Barta's bound for the Heisenberg model on a 16-site fragment of the square lattice

For 16 spins 1/2, H = Σ Sᵢ·Sⱼ over 22 bonds: 1–4, 2–3, 2–5, 3–4, 3–6, 4–7, 5–6, 5–9, 6–7, 6–10, 7–8, 7–11, 8–12, 9–10, 10–11, 10–13, 11–12, 11–14, 12–15, 13–14, 13–16, 14–15. Bound the lowest energy E with total Sᶻ = 0, and the step from E to the lowest energy with Sᶻ = 1.

Bounds are rounded outwards (lower ones down, upper ones up) unless marked “about”. Errors and the step's range come from the printed bounds.

Rotating the sublattice {1,3,5,7,10,12,14,16} by π about z (Marshall) makes every exchange element −1/2, so E ≥ min Hψ/ψ for any ψ > 0 on the 12,870 configurations with 8 spins down. By Lieb–Mattis the ground state has spin (8 − 8)/2 = 0, so E is its energy. If a counts antiparallel bonds, ψ = 1 has Hψ/ψ = 5.5 − a. As a is at most 22 and averages 22×2×8×8/(16×15) = 176/15, −16.5 ≤ E ≤ −6.233.

Take ψ = tᵃ with t = 1.28. Exchanging an antiparallel bond's spins adds −½t^(the change in a) to the diagonal energy. The worst configuration at each a:
a | configurations | down spins of the worst | Hψ/ψ
22 | 2 | {2,4,6,8,9,11,13,15} | −5.5 − ½(2t⁻² + 6t⁻³ + 4t⁻⁴ + 6t⁻⁵ + 4t⁻⁶) ≥ −9.614
20 | 4 | {1,3,5,7,10,12,13,14} | −4.5 − ½(t² + t⁻¹ + 2t⁻² + 6t⁻³ + 4t⁻⁴ + 4t⁻⁵ + 2t⁻⁶) ≥ −9.306
19 | 32 | {1,3,6,8,9,11,13,15} | −4 − ½(t + 2 + 2t⁻¹ + 3t⁻² + 3t⁻³ + 4t⁻⁴ + 3t⁻⁵ + t⁻⁶) ≥ −9.348
18 | 54 | {1,2,6,7,9,12,13,14} | −3.5 − ½(2 + 6t⁻¹ + 4t⁻² + 6t⁻³) ≥ −9.495
17 | 148 | {2,4,5,8,10,11,13,15} | −3 − ½(t² + 2t + 2 + t⁻¹ + 5t⁻² + 6t⁻³) ≥ −9.447
16 | 348 | {2,4,6,7,8,9,13,15} | −2.5 − ½(t⁶ + t + 1 + 2t⁻¹ + 5t⁻² + 6t⁻³) ≥ −9.577
15 | 740 | {1,3,5,8,10,11,12,13} | −2 − ½(t³ + 2t² + t + 5 + t⁻² + 5t⁻³) ≥ −9.325
14 | 1316 | {2,4,7,8,9,10,13,15} | −1.5 − ½(4t² + 2t + 4 + 4t⁻¹) ≥ −9.620
13 | 1840 | {1,3,6,8,9,10,13,15} | −1 − ½(t⁶ + t² + 3t + 5 + 3t⁻¹) ≥ −9.611
12 | 2352 | {2,3,4,8,9,13,14,15} | −0.5 − ½(2t⁵ + 4t + 4 + 2t⁻¹) ≥ −9.278
11 | 2352 | {1,2,8…13} | −½(t⁶ + t³ + 3t² + 3t + 2 + t⁻¹) ≥ −9.016
10 | 1794 | {1,2,9…14} | 0.5 − ½(2t⁶ + 2t² + 4t + 2t⁻¹) ≥ −8.878
9 | 1044 | {2,3,6,7,10,11,13,14} | 1 − ½(t⁵ + t⁴ + 2t³ + 3t² + 2t) ≥ −7.895
8 | 534 | {3,4,6,7,10,11,13,14} | 1.5 − ½(2t⁵ + 2t⁴ + 2t³ + 2t²) ≥ −8.356
7 | 236 | {1,4,7…12} | 2 − ½(t⁵ + 2t⁴ + 3t³ + t²) ≥ −6.368
6 | 58 | {5…12} | 2.5 − ½(4t⁵ + 2t³) ≥ −6.470
5 | 8 | {2…9} | 3 − ½(t⁶ + t⁴ + t³ + 2t²) ≥ −3.229
4 | 8 | {1,4,7,8,11,12,14,15} | 3.5 − ½(2t⁶ + 2t⁴) ≥ −3.583
So E ≥ −9.620. Raising t worsens the row a = 14, and lowering it a = 22. Numerically, those values of a hold 10% and 10% of the true state's weight.

For comparison, H is the sum of the stars of 1, 3 and 4 bonds around {1,3,5,7,10,12,14,16}, with the minima −(1 + 2)/4, −(3 + 2)/4 and −(4 + 2)/4, so E ≥ −2×0.75 − 4×1.25 − 2×1.5 = −9.5.

The eigenvector certifies −8.51470 ≤ E ≤ −8.51469. Barta's and Rayleigh's bounds, each optimized, with parameters counted after symmetry and errors relative to that upper end:
  tᵃ (1 parameter): −9.618 (13%) and −8.038 (5.6%)
  a factor per bond (11 parameters, 0.1 s): −9.215 (8.2%) and −8.271 (2.9%)
  + pairs at distance 2 (28 parameters, 0.4 s): −9.079 (6.6%) and −8.371 (1.7%)
  + all pairs (56 parameters, 1 s): −8.854 (4.0%) and −8.458 (0.67%)
Rayleigh's best t is about 1.412, and at its unrounded value Barta's bound is about −13.0.

With 7 spins down, such functions give [−8.561, −8.087]. So by them alone the singlet–triplet gap lies between −8.561 + 8.458 = −0.103 and −8.087 + 8.854 = 0.767, which doesn't even show its sign. That sector's eigenvector certifies [−8.13875, −8.13874], and the two eigenvectors narrow the difference to [0.37594, 0.37596].